Alignment of CdF₂ in 100 GW/cm²

Treat CdF₂ as a rigid linear rotor with B = 3.578 GHz. A nonresonant laser of 100 GW/cm², polarized linearly, acts on its polarizability anisotropy of 2.3 Å³ (B3LYP/def2-TZVPPD). The coupling is 0.3163 GHz per Å³·GW/cm². In units of B, rounded, with constants dropped and nuclear spin ignored,

H = J² − 20.3 cos²θ,

where θ is the angle between axis and field. The angular momentum J has projection M = 1 on the field. Bound the lowest energy E in this sector, and its ⟨cos²θ⟩. All claims are about this model, not about experiment.

Bounds, including derived ones and the tabulated min U and max U, are rounded outwards (lower ones down, upper ones up). Slacks come from the printed numbers.

Put c = cos θ and write the state's θ dependence as (1 − c²)^(1/2)f(c). Then H takes f to −(1 − c²)f″ + 4cf′ + (2 − 20.3c²)f. Dropping the derivatives gives E ≥ −18.30, from c = −1. The field-free state f = 1 has ⟨c⟩ = 0 and ⟨c²⟩ = 0.2, so E ≤ −2.060.

For f = exp(∫W dc) the local energy is

U = 2 − 20.3c² + 4cW − (1 − c²)(W′ + W²),

and Barta's inequalities put E between its least and greatest values on [−1, 1]. The least is concave in W, so finding a good polynomial W is a convex problem.

W = 3.7c gives U = −1.7 − 15.49c² + 13.69c⁴, with minima −6.08 at c = ±0.75.

W = 4.86c − 1.63c³ gives U = −2.86 − 14.7296c² + 28.0532c⁴ − 18.5005c⁶ + 2.6569c⁸, with minima −5.387 at c = ±0.66 and −5.380 at c = ±1.

W = 5.942c − 4.55c³ + 2.06c⁵ gives U ≈ −3.942 − 12.2474c² + 47.2296c⁴ − 80.7157c⁶ + 63.9295c⁸ − 22.9896c¹⁰ + 4.2436c¹², with minima −5.086 at c = ±0.51 and −5.086 at c = ±0.87.

In the table, Ritz's upper bound uses a polynomial f of one degree more than W. Degree 25 gives E ≤ −4.95300545, which is 2.89 below the field-free state's energy. Slack is the distance from min U up to that bound, relative to 2.89. The moments are those of the dual optimum, an uncertified distribution on the lowest points of U.

degree of W | min U | slack | max U | Ritz | ⟨c²⟩ | time
1 | −6.1 | 40% | −1.7 | −4.67 | 0.565 | 40 ms
3 | −5.39 | 15% | −2.8 | −4.9472 | 0.535 | 60 ms
5 | −5.09 | 4.7% | −3.9 | −4.952971 | 0.522 | 90 ms
7 | −5.013 | 2.1% | −4.41 | −4.95300537 | 0.517 | 100 ms
9 | −4.972 | 0.66% | −4.76 | −4.95300545 | 0.513 | 200 ms
11 | −4.9607 | 0.27% | −4.875 | −4.95300545 | 0.511 | 200 ms

The state of degree 25 has ⟨c²⟩ = 0.509. Altogether −4.9607 ≤ E ≤ −4.95300545, or about −17.72 GHz for CdF₂. Ritz's bound is at least as close as Barta's in every row.

E is concave in the coupling x = 20.3 of cos²θ, with slope −⟨cos²θ⟩. Lower bounds on either side (each from its own W), with the Ritz bound at x (rounded up), therefore enclose the slope. W of degree 1 gives E ≥ −1.1 at x = 10.3 and E ≥ −12.2 at 30.3, so (−1.1 + 4.9)/10 ≤ ⟨cos²θ⟩ ≤ (−4.9 + 12.2)/10, or 0.38 ≤ ⟨cos²θ⟩ ≤ 0.73. W of degree 3 gives E ≥ −0.8 at x = 10.3 and E ≥ −11.3 at 30.3, so (−0.8 + 4.9)/10 ≤ ⟨cos²θ⟩ ≤ (−4.9 + 11.3)/10, or 0.41 ≤ ⟨cos²θ⟩ ≤ 0.64. W of degree 11 gives E ≥ −4.458 at x = 19.3 and E ≥ −5.479 at 21.3, so (−4.458 + 4.953)/1 ≤ ⟨cos²θ⟩ ≤ (−4.953 + 5.479)/1, or 0.495 ≤ ⟨cos²θ⟩ ≤ 0.526.

Gaps and ratios use the printed bounds unless stated. Intermediate decimals and uncertified values are each rounded from full precision. The final lower bound is the table's at degree 11.